A characteristic polynomial for hard-core bosons on a triangle with a tail

The bonds ⟨ij⟩ are 1–2, 1–3, 2–3, 3–4. N bosons, at most one to a site, have H = Σ [V nᵢnⱼ − t(bᵢ†bⱼ + bⱼ†bᵢ)]. Enclose the lowest eigenvalue E₀ for
  (a) N = 2; t = 1; V = 6
  (b) N = 2; t = 2 on 1–2, 3–4 and 3 elsewhere; V = 2 on 1–2 and 8 elsewhere
  (c) N = 2; t = 1; V = 4
  (d) N = 2; t = 3; V = −4

Bounds are rounded outwards (lower ones down, upper ones up). Percentages come from the rounded numbers as printed.

(a) No off-diagonal element is positive, so by Perron–Frobenius some ground state is nonnegative and has every symmetry. Up to the site permutation (1 2), the amplitudes (with their weights) are ψ₁ on 1100 (1), ψ₂ on 1010 (2), ψ₃ on 1001 (2), ψ₄ on 0011 (1). The weight w counts the configurations that share an amplitude. H is symmetric for the squared norm Σ wψ², and ⟨H⟩ = Σ wψ(Hψ)/Σ wψ². On the amplitudes, H acts as
  (Hψ)₁ = 6ψ₁ − 2ψ₂
  (Hψ)₂ = −ψ₁ + 5ψ₂ − ψ₃
  (Hψ)₃ = −ψ₂ − ψ₃ − ψ₄
  (Hψ)₄ = −2ψ₃ + 6ψ₄
The sums of the principal minors, size by size, are 6 + 5 − 1 + 6 = 16; 28 − 6 + 36 − 6 + 30 − 8 = 74; −34 + 168 − 48 − 46 = 40; −260. So q(x) = det(x − H) = x⁴ − 16x³ + 74x² − 40x − 260.

Expand about a whole number just below the spectrum: q(−2 + u) = u⁴ − 24u³ + 194u² − 560u + 260. The roots u are real because H is Hermitian, and positive because the signs alternate. With cₖ the coefficient of uᵏ, Σ 1/u = −c₁/c₀ and Σ 1/u² = (c₁² − 2c₀c₂)/c₀², and each sum exceeds the term of the lowest root. Σ 1/u = 28/13 gives E₀ ≥ −1.5358 (Newton's step), and Σ 1/u² = (560² − 2·260·194)/260² gives E₀ ≥ −2 + 260/√212720 ≥ −1.4363. The quotient of the sums is a weighted mean of the roots, so E₀ ≤ −2 + 560·260/212720 ≤ −1.3155. The trial state ψ = (1, 2, 12, 3) has Hψ = (2, −3, −17, −6) and ⟨H⟩ = (2 − 12 − 408 − 18)/(1 + 8 + 288 + 9) = −218/153 ≤ −1.4248.

Hence −1.4363 ≤ E₀ ≤ −1.4248, a gap of 0.81% of the trial energy's depth below the best unsymmetrized configuration (at 0). Numerically (uncertified) E₀ ≈ −1.4314, so the upper bound has 57% of the slack.

(b) Now
  (Hψ)₁ = 2ψ₁ − 6ψ₂
  (Hψ)₂ = −3ψ₁ + 6ψ₂ − 2ψ₃
  (Hψ)₃ = −2ψ₂ − 2ψ₃ − 3ψ₄
  (Hψ)₄ = −6ψ₃ + 8ψ₄
The minors add to 2 + 6 − 2 + 8 = 14; −6 − 4 + 16 − 16 + 48 − 34 = 4; 4 − 48 − 68 − 236 = −348; 140. So q(x) = x⁴ − 14x³ + 4x² + 348x + 140.

Now q(−5 + u) = u⁴ − 34u³ + 364u² − 1242u + 875. Σ 1/u = 1242/875 gives E₀ ≥ −4.2955, and Σ 1/u² = (1242² − 2·875·364)/875² gives E₀ ≥ −5 + 875/√905564 ≥ −4.0806. Their quotient gives E₀ ≤ −5 + 1242·875/905564 ≤ −3.7999. The trial state ψ = (3, 3, 10, 5) has Hψ = (−12, −11, −41, −20) and ⟨H⟩ = (−36 − 66 − 820 − 100)/(9 + 18 + 200 + 25) = −73/18 ≤ −4.0555.

Hence −4.0806 ≤ E₀ ≤ −4.0555, a gap of 0.62% of the trial energy's depth below the best unsymmetrized configuration (at 0). Numerically E₀ ≈ −4.0574, so the lower bound has 92% of the slack.

(c) Now
  (Hψ)₁ = 4ψ₁ − 2ψ₂
  (Hψ)₂ = −ψ₁ + 3ψ₂ − ψ₃
  (Hψ)₃ = −ψ₂ − ψ₃ − ψ₄
  (Hψ)₄ = −2ψ₃ + 4ψ₄
The minors add to 4 + 3 − 1 + 4 = 10; 10 − 4 + 16 − 4 + 12 − 6 = 24; −14 + 40 − 24 − 22 = −20; −76. So q(x) = x⁴ − 10x³ + 24x² + 20x − 76.

Now q(−2 + u) = u⁴ − 18u³ + 108u² − 228u + 76. Σ 1/u = 3 gives E₀ ≥ −1.6667, and Σ 1/u² = (228² − 2·76·108)/76² gives E₀ ≥ −2 + 76/√35568 ≥ −1.5971. Their quotient gives E₀ ≤ −2 + 228·76/35568 ≤ −1.5128. The trial state ψ = (1, 3, 12, 4) has Hψ = (−2, −4, −19, −8) and ⟨H⟩ = (−2 − 24 − 456 − 32)/(1 + 18 + 288 + 16) = −514/323 ≤ −1.5913.

Hence −1.5971 ≤ E₀ ≤ −1.5913, a gap of 0.36% of the trial energy's depth below the best unsymmetrized configuration (at 0). Numerically E₀ ≈ −1.59362, so the lower bound has 60% of the slack.

(d) Now
  (Hψ)₁ = −4ψ₁ − 6ψ₂
  (Hψ)₂ = −3ψ₁ − 7ψ₂ − 3ψ₃
  (Hψ)₃ = −3ψ₂ − 3ψ₃ − 3ψ₄
  (Hψ)₄ = −6ψ₃ − 4ψ₄
The minors add to −4 − 7 − 3 − 4 = −18; 10 + 12 + 16 + 12 + 28 − 6 = 72; 6 − 40 + 24 + 78 = 68; −204. So q(x) = x⁴ + 18x³ + 72x² − 68x − 204.

Now q(−12 + u) = u⁴ − 30u³ + 288u² − 932u + 612. Σ 1/u = 233/153 gives E₀ ≥ −11.3434, and Σ 1/u² = (932² − 2·612·288)/612² gives E₀ ≥ −12 + 612/√516112 ≥ −11.1482. Their quotient gives E₀ ≤ −12 + 932·612/516112 ≤ −10.8948. The trial state ψ = (8, 9, 5, 4) has Hψ = (−86, −102, −54, −46) and ⟨H⟩ = (−688 − 1836 − 540 − 184)/(64 + 162 + 50 + 16) = −812/73 ≤ −11.1232.

Hence −11.1482 ≤ E₀ ≤ −11.1232, a gap of 0.35% of the trial energy's depth below the best unsymmetrized configuration (at −4). Numerically E₀ ≈ −11.1301, so the lower bound has 72% of the slack.